LiH³⁺ in a hard spheroid

Let r₁ and r₂ be the distances from z = −2 and z = 2 on the axis. An electron is kept to r₁ + r₂ < 12, with ψ = 0 on the boundary and H = −½∇² − 1/r₁ − 3/r₂, in atomic units. Enclose E, the lowest level with L_z = 2, in the 3D continuum.

Bounds are rounded outwards (lower ones down, upper ones up), as are the least and greatest ratios before they are added. Gaps come from the printed numbers.

Removing the wall and merging the charges gives E ≥ −8/9.

With ξ, η = (r₁ ± r₂)/4 and ψ = (x + iy)² f(ξ)g(η), 2r₁r₂(H − ε)ψ/ψ = α(ξ) + β(η), where
  αf = (1 − ξ²)f″ − 6ξf′ − (8εξ² + 16ξ)f,
  βg = (η² − 1)g″ + 6ηg′ + (8εη² − 8η)g.
For positive f and g that vanish at the wall, min α + min β ≥ 0 proves E ≥ ε, and max α + max β ≤ 0 proves E ≤ ε, since (H − ε)ψ/ψ then has one sign (Barta). Put ξ = 1 + 2t in f and η = 1 − 2t in g, with derivatives in t from now on. When a quotient's numerator and denominator are expanded in t^j(1 − t)^(n − j), it is a weighted mean of the ratios of their coefficients.

At ε = −0.8:
  αf = −(t + t²)f″ − (3 + 6t)f′ − (9.6 + 6.4t − 25.6t²)f, and a finite α needs f″(1) = −(9/2)f′(1),
  f = (1 − t)(106 − 375t + 623t² − 602t³ + 350t⁴ − 114t⁵ + 16t⁶) = 106 − 481t + 998t² − 1225t³ + 952t⁴ − 464t⁵ + 130t⁶ − 16t⁷,
  α = (425.4 − 733.4t − 119.2t² − 508t³ + 5709.6t⁴ − 10328.8t⁵ + 8192t⁶ − 3020.8t⁷ + 409.6t⁸)/(106 − 375t + 623t² − 602t³ + 350t⁴ − 114t⁵ + 16t⁶),
  with ratios 425.4/106 ≈ 4.013, 2669.8/473 ≈ 5.644, 6658.2/966 ≈ 6.893, 7197.8/1197 ≈ 6.013, 5490.6/980 ≈ 5.603, 3199/537 ≈ 5.957, 1105/192 ≈ 5.755, 229.4/41 ≈ 5.595, 26.4/4 ≈ 6.600.
  βg = −(t − t²)g″ − (3 − 6t)g′ − (14.4 − 41.6t + 25.6t²)g,
  g = 16 − 56t + 98t² − 105t³ + 71t⁴ − 28t⁵ + 5t⁶,
  β = (−62.4 + 352t − 1203.4t² + 2798.4t³ − 4363.2t⁴ + 4404.8t⁵ − 2724.4t⁶ + 924.8t⁷ − 128t⁸)/(16 − 56t + 98t² − 105t³ + 71t⁴ − 28t⁵ + 5t⁶),
  with ratios −62.4/16 ≈ −3.900, −147.2/72 ≈ −2.044, −486.6/154 ≈ −3.160, −524.4/203 ≈ −2.583, −470.2/176 ≈ −2.672, −306.4/102 ≈ −3.004, −111.4/39 ≈ −2.856, −26/9 ≈ −2.889, −1.4/1 ≈ −1.400.
Since 4.01 − 3.90 > 0, E ≥ −0.8.

At ε = −0.5:
  αf = −(t + t²)f″ − (3 + 6t)f′ − (12 + 16t − 16t²)f,
  f = (1 − t)(44 − 97t + 90t² − 40t³ + 7t⁴) = 44 − 141t + 187t² − 130t³ + 47t⁴ − 7t⁵,
  α = (−105 + 233t + 281t² − 1415t³ + 1646t⁴ − 752t⁵ + 112t⁶)/(44 − 97t + 90t² − 40t³ + 7t⁴),
  with ratios −105/44 ≈ −2.386, −397/167 ≈ −2.377, −129/265 ≈ −0.487, −61/230 ≈ −0.265, −158/117 ≈ −1.350, −46/33 ≈ −1.394, 0/4 ≈ 0.000.
  βg = −(t − t²)g″ − (3 − 6t)g′ − (12 − 32t + 16t²)g,
  g = 7 − 12t + 8t² − 2t³,
  β = (−48 + 232t − 450t² + 424t³ − 192t⁴ + 32t⁵)/(7 − 12t + 8t² − 2t³),
  with ratios −48/7 ≈ −6.857, −8/23 ≈ −0.348, −2/30 ≈ −0.067, −14/20 ≈ −0.700, −6/7 ≈ −0.857, −2/1 ≈ −2.000.
Since 0.00 − 0.06 < 0, E ≤ −0.5.

Polynomials fitted to flatten α and β do better, and are checked exactly. Numerical solutions guide the fits and each ε. The ranges are taken at ε ≈ E, and gaps are relative to the free level's binding 1/2 for charge 3. Degrees 2, 3 and 4 gave no enclosure.
degree | range of α | range of β | lower | upper | relative gap | seconds
6 | 0.47 | 0.040 | −0.687 | −0.659 | 0.056 | 0.2
8 | 0.0038 | 8.5e-4 | −0.66976 | −0.66953 | 4.6e-4 | 0.2
11 | 1.4e-4 | 1.2e-6 | −0.6696496 | −0.6696427 | 1.4e-5 | 0.1
15 | 1.8e-7 | 6.1e-11 | −0.6696461859 | −0.6696461772 | 1.7e-8 | 0.3
α and β approach the separation constants 2.640 and −2.640 (uncertified).

Scaling the wall and both foci together:
focus's z | lower | upper
1.4 | −0.55708 | −0.55707
1.8 | −0.65660 | −0.65659
2 | −0.66965 | −0.66964
2.8 | −0.65806 | −0.65805